Ground-state bootstrap of a loop of three Josephson junctions

Superconducting islands 1 and 2 and the ground, 0, are joined by the junctions 1–0, 1–2 (area 0.75, flux phase π/2) and 2–0. A junction of the default area, 1, has capacitance C and Josephson energy 1, in units of e²/2C. A further capacitance 0.5C joins 1–2. H = 4nᵀc⁻¹n + V, where c is the capacitance matrix in units of C, nⱼ = −i ∂/∂φⱼ counts Cooper pairs, with no cut-off, and
  V = −cos φ₁ − cos φ₂ + 0.75 sin(φ₁ − φ₂).
Bound the ground energy E₀ on both sides.

Bounds, including derived ones, are rounded outwards (lower ones down, upper ones up). Gaps and growth factors come from the printed numbers, and keep two significant digits.

Here c = [2.25, −1.25; −1.25, 2.25], so the charging energy is (18n₁² + 20n₁n₂ + 18n₂²)/7. The ground state is invariant under (φ₁, φ₂) → (−φ₂, −φ₁). For an angle θ, write i[H, θ] = 2κm with [θ, m] = i, and V′ = i[m, V]. The stationarity of m sin tθ is the recursion 2κt⟨m cos tθ m⟩ = ⟨V′ sin tθ⟩ − ½κt³⟨cos tθ⟩. For instance, at t = 1:
  θ = φ₁: κ = 18/7, m = (9n₁ + 5n₂)/9, V′ = (9 sin φ₁ + 5 sin φ₂ + 3 cos(φ₁ − φ₂))/9
    ⟨m cos θ m⟩ = (63 − 162⟨cos φ₁⟩ + 21⟨sin φ₂⟩ − 63⟨cos 2φ₁⟩ − 35⟨cos(φ₁ + φ₂)⟩ + 35⟨cos(φ₁ − φ₂)⟩ + 21⟨sin(2φ₁ − φ₂)⟩)/648
  θ = φ₁ − φ₂: κ = 16/7, m = 0.5n₁ − 0.5n₂, V′ = 0.5 sin φ₁ − 0.5 sin φ₂ + 0.75 cos(φ₁ − φ₂)
    ⟨m cos θ m⟩ = (14⟨cos φ₁⟩ + 14⟨cos φ₂⟩ − 64⟨cos(φ₁ − φ₂)⟩ − 14⟨cos(2φ₁ − φ₂)⟩ − 14⟨cos(φ₁ − 2φ₂)⟩ + 21⟨sin(2φ₁ − 2φ₂)⟩)/256

For a real periodic F, H is the local energy ε = (H exp F)/exp F plus a positive form in the operators ∂ⱼ − ∂ⱼF. Take
  F = 0.26 cos φ₁ + 0.26 cos φ₂ − 0.23 sin(φ₁ − φ₂)
  ∂₁F = −0.26 sin φ₁ − 0.23 cos(φ₁ − φ₂)
  ∂₂F = −0.26 sin φ₂ + 0.23 cos(φ₁ − φ₂)
  ε = (−4100 − 5800 cos φ₁ + 1196 sin φ₁ − 5800 cos φ₂ − 1196 sin φ₂ + 1521 cos 2φ₁ + 1690 cos(φ₁ + φ₂) − 1690 cos(φ₁ − φ₂) + 3925 sin(φ₁ − φ₂) + 1521 cos 2φ₂ − 1196 sin(2φ₁ − φ₂) − 1196 sin(φ₁ − 2φ₂) − 1058 cos(2φ₁ − 2φ₂))/17500
A sum of squares proves ε ≥ −0.89, so E₀ ≥ −0.89. With more harmonics,
  F = 0.32 cos φ₁ + 0.32 cos φ₂ − 0.01 cos 2φ₁ − 0.01 cos(φ₁ + φ₂) + 0.02 cos(φ₁ − φ₂) − 0.24 sin(φ₁ − φ₂) − 0.01 cos 2φ₂
  ε = (−5793 − 2716 cos φ₁ + 1536 sin φ₁ − 2716 cos φ₂ − 1536 sin φ₂ + 504 cos 2φ₁ + 1176 cos(φ₁ + φ₂) − 1788 cos(φ₁ − φ₂) + 3525 sin(φ₁ − φ₂) + 504 cos 2φ₂ − 288 cos 3φ₁ − 384 cos(2φ₁ + φ₂) + 288 cos(2φ₁ − φ₂) − 1536 sin(2φ₁ − φ₂) − 384 cos(φ₁ + 2φ₂) + 288 cos(φ₁ − 2φ₂) − 1536 sin(φ₁ − 2φ₂) − 288 cos 3φ₂ + 9 cos 4φ₁ + 14 cos(3φ₁ + φ₂) − 8 cos(3φ₁ − φ₂) + 96 sin(3φ₁ − φ₂) + 17 cos(2φ₁ + 2φ₂) − 1154 cos(2φ₁ − 2φ₂) − 192 sin(2φ₁ − 2φ₂) + 14 cos(φ₁ + 3φ₂) − 8 cos(φ₁ − 3φ₂) + 96 sin(φ₁ − 3φ₂) + 9 cos 4φ₂)/17500
Now ε ≥ −0.75, so E₀ ≥ −0.75.

At level L, an operator O combines products of up to L of V's exponentials, and of up to L − 1 with one nⱼ. Every state has ⟨O†O⟩ ≥ 0, and the ground state is stationary and has ⟨O†[H, O]⟩ ≥ 0 too. The least and greatest ⟨H⟩ that they allow bound E₀, by exactly checked semidefinite duals. The gap is from the lower bound to the best trial energy, relative to the energy gained from V, −E₀ ≈ 0.496.

L | operators | lower, from ⟨O†O⟩ alone | lower | upper | gap | seconds
1 | 9 | −0.747 | −0.596 | none | 0.20 | 0.09
2 | 33 | −0.509 | −0.49681 | 0.447 | 8.5×10⁻⁴ | 0.5
3 | 75 | −0.49659 | −0.496387626 | 0.156 | 7.3×10⁻⁸ | 5

Trial states give E₀ ≤ −0.390 (a product state) and E₀ ≤ −0.496387590 (all |nⱼ| ≤ 15). The bootstrap's upper bound can't pass about −0.25, the ground energy with n shifted by (1/3, 1/3), whose commutators are the same. With constraints left out at level 2:

restriction | lower | distance from the best trial energy grows by
no exponential multiplies an nⱼ | −0.514 | ×42
⟨O†[H, O]⟩ ≥ 0 only at level 1, stationarity kept | −0.507 | ×25
no product of two exponentials | −0.520 | ×56
no new operator uses φ₁ or φ₂ | −0.567 | ×170
no new operator uses φ₁ − φ₂ | −0.514 | ×42

The constraints bound other means too. The last two columns are uncertified.

mean of | certified at level 2, with ⟨H⟩ ≤ the trial energy | an optimum of ⟨O†O⟩ ≥ 0 at level 1 | product state
cos φ₁ | [0.357, 0.369] | 0.46 | 0.36
sin(φ₁ − φ₂) | [−0.320, −0.306] | −0.40 | −0.067
n₁² | [0.1162, 0.1243] | 0.12 | 0.075
n₁n₂ | [−0.0565, −0.0513] | −0.055 | 0 within 10⁻⁴
cos(φ₁ − φ₂) | [0.169, 0.184] | 0.27 | 0.12

O = cos φ₁ + 0.9 sin φ₁ − cos φ₂ + 0.9 sin φ₂ has zero mean, ⟨O[H, O]⟩ ≤ 5.842 and ⟨O²⟩ ≥ 2.088, so E₁ − E₀ ≤ 2.798 (diagonalization gives 2.201). With a flux phase of 0 on junction 1–2 instead, level 2 and a trial state put E₀ in [−0.61853, −0.61774], lower by at least 0.121. With a flux phase of π on junction 1–2 instead, level 2 and a trial state put E₀ in [−0.35451, −0.35434], higher by at least 0.141. Second-order perturbation theory gives −0.5119, which is provably too low.